Sturmian bounds for BeH₂⁵⁺ as an uneven chain

Nuclei 1–3, of charges 4, 1, 1, are fixed on the z axis at 0, 1 and 2.5. An electron in ℝ³, at distances r₁, r₂, r₃ from them, has H = −½Δ − 4/r₁ − 1/r₂ − 1/r₃ in atomic units. We enclose its ground energy E.

Bounds are rounded outwards (lower ones down, upper ones up), and the ratios Mv/v up for E's lower bound and down for its upper one. Gaps and percentages of −E come from the printed bounds.

The point group is C∞v, and no two sites are equivalent. The table gives the distances Rᵢⱼ, the potential of the other charges Zⱼ, and ⟨H⟩ (rounded up) in each nucleus's own 1s orbital. Distances, overlaps and matrices are shown rounded, but used unrounded.
site | to 1 | to 2 | to 3 | Σ Zⱼ/Rᵢⱼ | 1s energy
1 | 0 | 1 | 2.5 | 1.40 | −9.39
2 | 1 | 0 | 1.5 | 4.67 | −4.00
3 | 2.5 | 1.5 | 0 | 2.27 | −2.64
Site 1 gives E ≤ −9.39, and merging all 6 units of charge gives E ≥ −18.

In the inner product of −½Δ + k²/2, k/rᵢ = Σₙ Pᵢₙ/n, where Pᵢₙ projects on the n² Sturmians of shell n about site i (hydrogen orbitals, all with exponent k). So H ≥ −k²/2 exactly when K = Σ ZᵢPᵢₙ/n is at most k (Birman–Schwinger). Past shell N, replacing 1/n by 1/(N+1) raises K and gives a lower bound on E, while replacing it by 0 gives an upper bound. As Σₙ Pᵢₙ = 1, either leaves a finite matrix.

For N = 1, K ≤ 3 + ½Σ ZᵢPᵢ₁, and that sum's nonzero eigenvalues are those of Mᵢⱼ = S(Rᵢⱼ)Zⱼ, with the overlap S(R) = (1+kR)e^(−kR). For a positive v, the top one lies between the least and greatest (Mv)ᵢ/vᵢ (Collatz–Wielandt). At k = 5.1, S(1) = 0.037, S(1.5) = 0.0041 and the rest are under 0.0005. Here are M and a v:
M | 1 | 2 | 3 | v | Mv/v
1 | 4 | 0.037 | <0.001 | 1 | 4.038
2 | 0.149 | 1 | 0.004 | 1 | 1.153
3 | <0.001 | 0.004 | 1 | 1 | 1.005
So K ≤ 3 + 4.038/2 ≤ 5.1, and E ≥ −13.005.
For the upper bound, K ≥ Σ ZᵢPᵢ₁. At k = 3.95, S(1) = 0.095, S(1.5) = 0.019 and S(2.5) = 0.00056. With v = 1 on {1} alone the least ratio is 4.000. So K reaches 4.000 ≥ 3.95, and E ≤ −7.80125.

More shells, with k tuned, give these bounds in interval arithmetic. Only functions invariant under C∞v are needed, as the ground state is positive.
N | functions | tail 6/(N+1) | lower | upper | gap/(−E) | time
1 | 3 | 3 | −12.6 | −8.0 | 49% | 20 ms
2 | 9 | 2 | −11.0 | −8.2 | 30% | 20 ms
3 | 18 | 3/2 | −10.3 | −8.6 | 18% | 20 ms
4 | 30 | 6/5 | −9.97 | −8.81 | 12% | 20 ms
6 | 63 | 6/7 | −9.67 | −9.02 | 6.9% | 30 ms
8 | 108 | 2/3 | −9.55 | −9.20 | 3.7% | 40 ms
12 | 234 | 6/13 | −9.47 | −9.33 | 1.5% | 0.1 s
16 | 408 | 6/17 | −9.440 | −9.371 | 0.73% | 0.2 s
20 | 630 | 2/7 | −9.429 | −9.388 | 0.44% | 0.5 s
From N = 12 to 20 the gap falls like N^−2.4. At N = 20 the printed upper bound still doesn't beat site 1's single orbital, −9.39. An uncertified Ritz calculation in 183 Gaussians gives −9.413.

A cut only misprices the weight beyond it. Here, uncertified, are the N = 20 trial state's weights ⟨Pᵢₙ⟩ in percent, the Gaussians' ⟨1/rᵢ⟩ = −∂E/∂Zᵢ, and the same derivative of the N = 2 lower bound.
site | n=1 | 2 | 3 | 4 | 5 | 6 | 7 | 8 | 9 | n>9 | ⟨1/rᵢ⟩ | at N=2
1 | 99.1 | 0.9 | <0.1 | <0.1 | <0.1 | <0.1 | <0.1 | <0.1 | <0.1 | <0.1 | 3.99 | 4.61
2 | 1.2 | 9.7 | 26.5 | 22.0 | 10.0 | 7.2 | 4.6 | 3.2 | 2.5 | 13.1 | 1.03 | 1.59
3 | <0.1 | <0.1 | 0.1 | 0.5 | 3.1 | 9.4 | 14.8 | 11.9 | 8.3 | 51.9 | 0.404 | 1.54
So ⟨−½Δ⟩ ≈ −9.413 + 4×3.99 + 1.03 + 0.404 ≈ 8.0. Cutting only some sites from 20 shells to 2 drops the lower bound from −9.429 to −10.41 for {3} (10% of −E), −9.875 for {2} (4.8%) and −9.429 for {1} (the same to these digits).